At which order in the interaction does each density-matrix bound fail? The nitrosomethyl anion (H₂CNO⁻), (6e, 6o)

The model geometry is planar Cs, with these bond lengths in Å: C–N 1.31; N–O 1.28; C–H1 1.09; C–H2 1.10. Angles: O–N–C 119°, H1–C–N 119°, H2–C–N 122°. Dihedral: H1–C–N–O 180°. H is the Coulomb Hamiltonian of 6 electrons in the 6 active orbitals of a ¹A′ CASSCF/cc-pVDZ solution, with 9 inner orbitals (8 a′, 1 a″) kept full. The orbitals listed are the canonical Hartree–Fock orbitals of this H. This finite model is defined by its integrals in double precision, and its lower bounds say nothing about the continuum.

Orbitals (Cs labels; main atomic weights):
1 (a′): σ(N–O); O 2p 50%, N 2p 37%
2 (a′): σ(C–H2); H2 1s 46%, C 2p 34%
3 (a″): π(C–N); C 2p 64%, N 2p 33%
4 (a″): π*(C–N, N–O); N 2p 52%, C 2p 35%
5 (a′): σ*(C–H2); H2 1s 48%, C 2p 25%
6 (a′): σ*(N–O); O 2p 37%, N 2p 33%

The determinant Φ with occupations |222000⟩ lies at −168.2334 hartree. E is H's lowest singlet eigenvalue, in millihartree (mEh) from there, and −E will be called the correlation energy. Now let F be Φ's Fock operator and H(λ) = F + λ(H − F), with integrals again in double precision. E(λ) is its lowest singlet eigenvalue minus ⟨Φ|H(λ)|Φ⟩. How do the lower bounds on E(λ)/λ² depend on λ?

Energy bounds are rounded outwards (lower ones down, upper ones up). The gaps and percentages that follow come from the printed numbers, and are rounded up where marked ≤.

⟨H⟩ is linear in the one- and two-electron density matrices (the moments), so its minimum under conditions that every state obeys is a lower bound, here certified in interval arithmetic. The minimizing moments are called the optimum. With annihilators a, occupations n = a†a and their total N, ⟨B†B⟩ ≥ 0 for any linear combination B of monomials aa (D), a†a† (Q) or a†a (G). For aaa (T1) or a†aa (T2), the three-electron terms cancel in ⟨B†B + BB†⟩ ≥ 0. The moments are spin-invariant, and obey the sum rules ⟨X(N − 6)⟩ = ⟨XS_z⟩ = 0 for X = 1 or a†a.

The orbital energies are −524, −417, −149, 511, 893, 1082 mEh. As λ → 0, E/λ² tends to the MP2 energy. In it, moving electrons i,j → a,b gives −c(x² + y² − xy)/Δ, with the repulsion integrals x = (i,a|j,b) and y = (i,b|j,a), the rise Δ in orbital energies, and c = 1, 2 or 4 orderings of the indices. The largest terms are:
3,3 → 4,4: (3,4|3,4) = 139, so −139²/1320 = −14.6
1,1 → 6,6: (1,6|1,6) = 201, so −201²/3212 = −12.6
2,2 → 5,5: (2,5|2,5) = 149, so −149²/2620 = −8.5
2,3 → 4,5: (2,4|3,5) = 15 and (2,5|3,4) = 38, so −4×(15² + 38² − 15×38)/1970 = −2.2
1,3 → 4,6: (1,4|3,6) = 9 and (1,6|3,4) = 39, so −4×(9² + 39² − 9×39)/2266 = −2.2
1,2 → 6,6: (1,6|2,6) = 48, so −2×48²/3105 = −1.5
1,1 → 5,6: (1,5|1,6) = 41, so −2×41²/3023 = −1.1
From unrounded integrals, all terms add up to −45.31 (uncertified).

Bounds on E/λ², from above by the numerically exact full-CI state Ψ, with each gap as a share of that correlation energy. Pauli caps each spin orbital at one electron, and – was not solved.
λ | weight of Φ | upper | D+Pauli | DQ | DG | DQG | DQG+T1 | DQG+T1+T2
1/32 | 0.99998 | −45.7979 | −32158 (70117%) | −132.7 (190%) | −48.77 (6.5%) | −47.87 (4.5%) | −45.8594 (0.13%) | –
1/16 | 0.99991 | −46.2986 | −16407 (35337%) | −133.2 (188%) | −49.31 (6.5%) | −48.40 (4.5%) | −46.3593 (0.13%) | –
1/8 | 0.9996 | −47.3354 | −8545 (17952%) | −134.3 (184%) | −50.44 (6.6%) | −49.50 (4.6%) | −47.3957 (0.13%) | −47.3356 (≤ 0.00043%)
1/4 | 0.9983 | −49.5625 | −4653 (9288%) | −136.6 (176%) | −52.87 (6.7%) | −51.89 (4.7%) | −49.6282 (0.13%) | −49.5633 (0.0016%)
1/2 | 0.9917 | −54.7563 | −2767 (4953%) | −141.6 (159%) | −58.57 (7.0%) | −57.48 (5.0%) | −54.8655 (0.20%) | −54.7622 (0.011%)
1 | 0.944 | −69.6720 | −1728 (2380%) | −166.8 (139%) | −75.18 (7.9%) | −73.73 (5.8%) | −70.082 (0.59%) | −69.7275 (0.080%)
2 | 0.358 | −142.2802 | −1154 (711%) | −845 (494%) | −150.97 (6.1%) | −147.91 (4.0%) | −143.290 (0.71%) | −142.4127 (0.093%)
−1/2 | 0.9960 | −38.7290 | −2709 (6895%) | −130.0 (236%) | −41.19 (6.4%) | −40.493 (4.6%) | −38.8504 (0.31%) | −38.7300 (0.0026%)
−1 | 0.988 | −33.8569 | −1574 (4549%) | −137.1 (305%) | −36.11 (6.7%) | −35.530 (4.9%) | −34.077 (0.65%) | −33.8617 (0.014%)
seconds at λ = 1 | – | – | 0.02 | 0.03 | 0.05 | 0.06 | 0.2 | 0.7

If a gap in E goes as λᵖ, then doubling λ multiplies the gap in E/λ² by 2ᵖ⁻².
conditions | λ | p
D+Pauli | 1/32 to 1/16 | 2 + log₂(16360.7014/32112.2021) = 1.0
DQ | 1/32 to 1/16 | 2 + log₂(86.9014/86.9021) = 2.0
DG | 1/32 to 1/16 | 2 + log₂(3.0114/2.9721) = 2.0
DQG | 1/32 to 1/16 | 2 + log₂(2.1014/2.0721) = 2.0
DQG+T1 | 1/32 to 1/16 | 2 + log₂(0.0607/0.0615) = 2.0
DQG+T1+T2 | 1/2 to 1 | 2 + log₂(0.0555/0.0059) = 5.2
To judge by these couplings: D+Pauli fails already at first order; DQ, DG, DQG and DQG+T1 get the second-order (MP2) term wrong; DQG+T1+T2 has an error that falls much faster than λ².

An eigenvalue is the least value of a condition's mean square over B with coefficients of norm 1. These are uncertified, like the moments below (– if above −10⁻⁵).
λ | 1/8 | 1/4 | 1/2 | 1 | 2 | −1/2 | −1
G at the DQ optimum | −0.0026 | −0.011 | −0.045 | −0.37 | −2.0 | −0.050 | −0.19
T1 at the DQG optimum | −0.00005 | −0.00019 | −0.00060 | −0.0043 | −0.068 | −0.00034 | −0.0014
T2 at the DQG optimum | −0.00012 | −0.00047 | −0.0012 | −0.0061 | −0.089 | −0.00093 | −0.0021

At λ = 1/4, the DQ optimum violates G, for example on orbital 6 [σ*(N–O)]. For B = a†₆↑a₆↓, B†B = (1−n₆↑)n₆↓ = n₆↓ − n₆↑n₆↓ has the mean 0.0001 in Ψ, but −0.0010 in that optimum.

At λ = 1/4, the DQG optimum violates T1, for example on orbitals 1 [σ(N–O)], 2 [σ(C–H2)] and 6 [σ*(N–O)]. Take B₁ = a₂↑a₁↓a₁↑ and B₂ = a₆↓a₆↑a₂↑ (braces are anticommutators).
rounded mean of | Ψ | DQG
{B₁†, B₁} = n₁↑n₁↓n₂↑ + (1−n₁↑)(1−n₁↓)(1−n₂↑) = 1 − n₁↑ − n₁↓ − n₂↑ + n₁↑n₁↓ + n₁↑n₂↑ + n₁↓n₂↑ | 0.99924 | 0.99973
{B₂†, B₂} = n₂↑n₆↑n₆↓ + (1−n₂↑)(1−n₆↑)(1−n₆↓) | 0.00060 | 0.00017
{B₁†, B₂} = [n₂↑ + (1−n₂↑)]a†₁↑a†₁↓a₆↓a₆↑ = a†₁↑a†₁↓a₆↓a₆↑ | −0.01696 | −0.01687
In the last column the cross term's size exceeds the Cauchy–Schwarz limit √(0.99973×0.00017) = 0.01304. For B = B₁ + 43B₂, ⟨B†B + BB†⟩ = 0.99973 + 1849×0.00017 − 86×0.01687 = −0.13676, against 0.65008 in Ψ.

At λ = 2, the DQ optimum violates G, for example on orbitals 2 [σ(C–H2)], 3 [π(C–N)] and 4 [π*(C–N, N–O)]. Take B₁ = a†₃↑a₂↓ and B₂ = a†₄↑a₂↓.
rounded mean of | Ψ | DQ
B₁†B₁ = n₂↓(1−n₃↑) = n₂↓ − n₂↓n₃↑ | 0.368 | −0.055
B₂†B₂ = n₂↓(1−n₄↑) = n₂↓ − n₂↓n₄↑ | 0.440 | −0.197
B₁†B₂ = −n₂↓a†₄↑a₃↑ | −0.006 | −0.561
The last column's −0.197 for B₂ is already impossible, and the cross term makes it worse. For B = B₁ + B₂, ⟨B†B⟩ = −0.055 − 0.197 − 2×0.561 = −1.374, against 0.796 in Ψ.

At λ = 2, the DQG optimum violates T1, for example on orbitals 3 [π(C–N)] and 4 [π*(C–N, N–O)]. For B = a₄↑a₃↓a₃↑, {B†, B} = n₃↑n₃↓n₄↑ + (1−n₃↑)(1−n₃↓)(1−n₄↑) = 1 − n₃↑ − n₃↓ − n₄↑ + n₃↑n₃↓ + n₃↑n₄↑ + n₃↓n₄↑ has the rounded mean 0.000 in Ψ, but −0.027 in that optimum.

At λ = −1, the DG optimum violates Q, for example on orbitals 2 [σ(C–H2)], 3 [π(C–N)] and 4 [π*(C–N, N–O)]. Take B₁ = a†₄↑a†₄↓, B₂ = a†₃↑a†₃↓ and B₃ = a†₂↑a†₂↓.
rounded mean of | Ψ | DG
B₁†B₁ = (1−n₄↑)(1−n₄↓) = 1 − n₄↑ − n₄↓ + n₄↑n₄↓ | 0.9928 | 0.9923
B₂†B₂ = (1−n₃↑)(1−n₃↓) = 1 − n₃↑ − n₃↓ + n₃↑n₃↓ | 0.0055 | 0.0054
B₃†B₃ = (1−n₂↑)(1−n₂↓) = 1 − n₂↑ − n₂↓ + n₂↑n₂↓ | 0.0021 | 0.0025
B₁†B₂ = a₄↓a₄↑a†₃↑a†₃↓ = a†₃↑a†₃↓a₄↓a₄↑ | 0.0732 | 0.0754
B₁†B₃ = a₄↓a₄↑a†₂↑a†₂↓ = a†₂↑a†₂↓a₄↓a₄↑ | 0.0104 | 0.0207
B₂†B₃ = a₃↓a₃↑a†₂↑a†₂↓ = a†₂↑a†₂↓a₃↓a₃↑ | 0.0011 | −0.0007
For B = B₁ − 9B₂ − 5B₃, the last column gives ⟨B†B⟩ = 0.9923 + 81×0.0054 + 25×0.0025 − 18×0.0754 − 10×0.0207 − 90×0.0007 = −0.1350, against 0.1682 in Ψ.

The DQ gap is 18 times the DG gap with repulsion (λ = 1), and 46 times it with attraction (λ = −1).